Positive operators on two qubits: is AB + BA ≥ 0?

X, Y, Z are Pauli matrices, and a string is a product of them. Show that A and B are nonnegative, and decide whether AB + BA ≥ 0, as it would be for numbers.
  (a) A = 3 − Z₁ − Z₂ − Z₁Z₂; B = 5 + 3Z₁ + Z₁X₂ − Y₁Y₂
  (b) A = 9 + 2Z₁ − 4Z₂ + 3Z₁Z₂; B = 3 − Z₁ + Z₁X₂ + Y₁Y₂
  (c) A = 7 + 4Z₁ − 2Z₂ + Z₁Z₂; B = 6 + Z₁ + Z₁X₂ − 4Y₁Y₂
  (d) A = 3 + Z₁ − Z₂ + Z₁Z₂; B = 7 + 2Z₁ + 3Z₁X₂ − 2Y₁Y₂

Bounds are rounded outwards (lower ones down, upper ones up).

(a) A sum Σ aP of mutually anticommuting strings squares to Σ a², so it is at least −√(Σ a²). Splitting the terms into such groups,
  −Z₁ − Z₂ − Z₁Z₂ ≥ −3 (term by term)
and A ≥ 0. Likewise
  3Z₁ − Y₁Y₂ ≥ −√(9 + 1) = −√10
  Z₁X₂ ≥ −1
and B ≥ 4 − √10 ≥ 0.83. If A and B commuted, that would settle it. But AB − BA = −2iX₁Y₂ − 2iZ₁Y₂ − 2iY₁X₂ − 2iY₂.

Anticommuting pairs drop out of the symmetric product: AB + BA = 24 − 2X₂ + 8Z₁ − 16Z₁Z₂ − 16Z₂ − 2X₁X₂ + 6Z₁X₂ − 6Y₁Y₂. The question is whether M = AB + BA = 24 + 2H is nonnegative, where H = −X₂ + 4Z₁ − 8Z₁Z₂ − 8Z₂ − X₁X₂ + 3Z₁X₂ − 3Y₁Y₂.

Take the state (unnormalized, with Z = 1 on ↑):
  7|↑↑⟩ − |↑↓⟩ − |↓↑⟩ − 2|↓↓⟩ on sites 1 and 2, with ⟨Z₁⟩ = ⟨Z₂⟩ = 9/11, ⟨X₂⟩ = −2/11, ⟨X₁X₂⟩ = −26/55, ⟨Y₁Y₂⟩ = 6/11, ⟨Z₁X₂⟩ = −18/55, ⟨Z₁Z₂⟩ = 51/55
This gives ⟨H⟩ = 2/11 + 4·(9/11) − 8·(51/55) − 8·(9/11) + 26/55 + 3·(−18/55) − 3·(6/11) = −696/55 ≤ −12.6545. Then ⟨M⟩ = 24 + 2·(−696/55) = −72/55 ≤ −1.3090, so the inequality is false. M's least eigenvalue (uncertified) is about −1.567.

(b) Grouping the terms,
  2Z₁ − 4Z₂ + 3Z₁Z₂ ≥ −9 (term by term)
and A ≥ 0. Likewise
  −Z₁ + Y₁Y₂ ≥ −√(1 + 1) = −√2
  Z₁X₂ ≥ −1
and B ≥ 2 − √2 ≥ 0.58. But AB − BA = −4iX₁Y₂ − 8iZ₁Y₂ + 8iY₁X₂ + 6iY₂.

Now AB + BA = 50 + 4X₂ − 6Z₁ + 26Z₁Z₂ − 30Z₂ − 6X₁X₂ + 18Z₁X₂ + 18Y₁Y₂. The question is whether M = AB + BA = 50 + 2H is nonnegative, where H = 2X₂ − 3Z₁ + 13Z₁Z₂ − 15Z₂ − 3X₁X₂ + 9Z₁X₂ + 9Y₁Y₂.

Take the state:
  |↑↑⟩ − 2|↑↓⟩ + 6|↓↑⟩ + |↓↓⟩ on sites 1 and 2, with ⟨Z₁⟩ = −16/21, ⟨X₂⟩ = 4/21, ⟨Z₂⟩ = 16/21, ⟨X₁X₂⟩ = −11/21, ⟨Y₁Y₂⟩ = −13/21, ⟨Z₁X₂⟩ = −8/21, ⟨Z₁Z₂⟩ = −19/21
This gives ⟨H⟩ = 2·(4/21) − 3·(−16/21) + 13·(−19/21) − 15·(16/21) − 3·(−11/21) + 9·(−8/21) + 9·(−13/21) = −587/21 ≤ −27.9523. Then ⟨M⟩ = 50 + 2·(−587/21) = −124/21 ≤ −5.9047, so the inequality is false. M's least eigenvalue is about −6.159.

(c) Grouping the terms,
  4Z₁ − 2Z₂ + Z₁Z₂ ≥ −7 (term by term)
and A ≥ 0. Likewise
  Z₁ − 4Y₁Y₂ ≥ −√(1 + 16) = −√17
  Z₁X₂ ≥ −1
and B ≥ 5 − √17 ≥ 0.87. But AB − BA = 32iX₁Y₂ − 4iZ₁Y₂ − 16iY₁X₂ + 2iY₂.

Now AB + BA = 92 + 8X₂ + 62Z₁ + 8Z₁Z₂ − 22Z₂ + 8X₁X₂ + 14Z₁X₂ − 56Y₁Y₂. The question is whether M = AB + BA = 92 + 2H is nonnegative, where H = 4X₂ + 31Z₁ + 4Z₁Z₂ − 11Z₂ + 4X₁X₂ + 7Z₁X₂ − 28Y₁Y₂.

Take the state:
  |↑↑⟩ − 2|↑↓⟩ − 7|↓↑⟩ − |↓↓⟩ on sites 1 and 2, with ⟨Z₁⟩ = −9/11, ⟨X₂⟩ = 2/11, ⟨Z₂⟩ = 9/11, ⟨X₁X₂⟩ = 26/55, ⟨Y₁Y₂⟩ = 6/11, ⟨Z₁X₂⟩ = −18/55, ⟨Z₁Z₂⟩ = −51/55
This gives ⟨H⟩ = 4·(2/11) + 31·(−9/11) + 4·(−51/55) − 11·(9/11) + 4·(26/55) + 7·(−18/55) − 28·(6/11) = −2916/55 ≤ −53.0181. Then ⟨M⟩ = 92 + 2·(−2916/55) = −772/55 ≤ −14.0363, so the inequality is false. M's least eigenvalue is about −14.360.

(d) Grouping the terms,
  Z₁ − Z₂ + Z₁Z₂ ≥ −3 (term by term)
and A ≥ 0. Likewise
  2Z₁ − 2Y₁Y₂ ≥ −√(4 + 4) = −2√2
  3Z₁X₂ ≥ −3
and B ≥ 4 − 2√2 ≥ 1.17. But AB − BA = 4iX₁Y₂ − 6iZ₁Y₂ − 4iY₁X₂ + 6iY₂.

Now AB + BA = 46 + 6X₂ + 26Z₁ + 10Z₁Z₂ − 10Z₂ + 4X₁X₂ + 18Z₁X₂ − 12Y₁Y₂. The question is whether M = AB + BA = 46 + 2H is nonnegative, where H = 3X₂ + 13Z₁ + 5Z₁Z₂ − 5Z₂ + 2X₁X₂ + 9Z₁X₂ − 6Y₁Y₂.

Take the state:
  |↑↑⟩ − |↑↓⟩ − 7|↓↑⟩ − 2|↓↓⟩ on sites 1 and 2, with ⟨Z₁⟩ = −51/55, ⟨X₂⟩ = 26/55, ⟨Z₂⟩ = 9/11, ⟨X₁X₂⟩ = 2/11, ⟨Y₁Y₂⟩ = 18/55, ⟨Z₁X₂⟩ = −6/11, ⟨Z₁Z₂⟩ = −9/11
This gives ⟨H⟩ = 3·(26/55) + 13·(−51/55) + 5·(−9/11) − 5·(9/11) + 2·(2/11) + 9·(−6/11) − 6·(18/55) = −1393/55 ≤ −25.3272. Then ⟨M⟩ = 46 + 2·(−1393/55) = −256/55 ≤ −4.6545, so the inequality is false. M's least eigenvalue is about −4.775.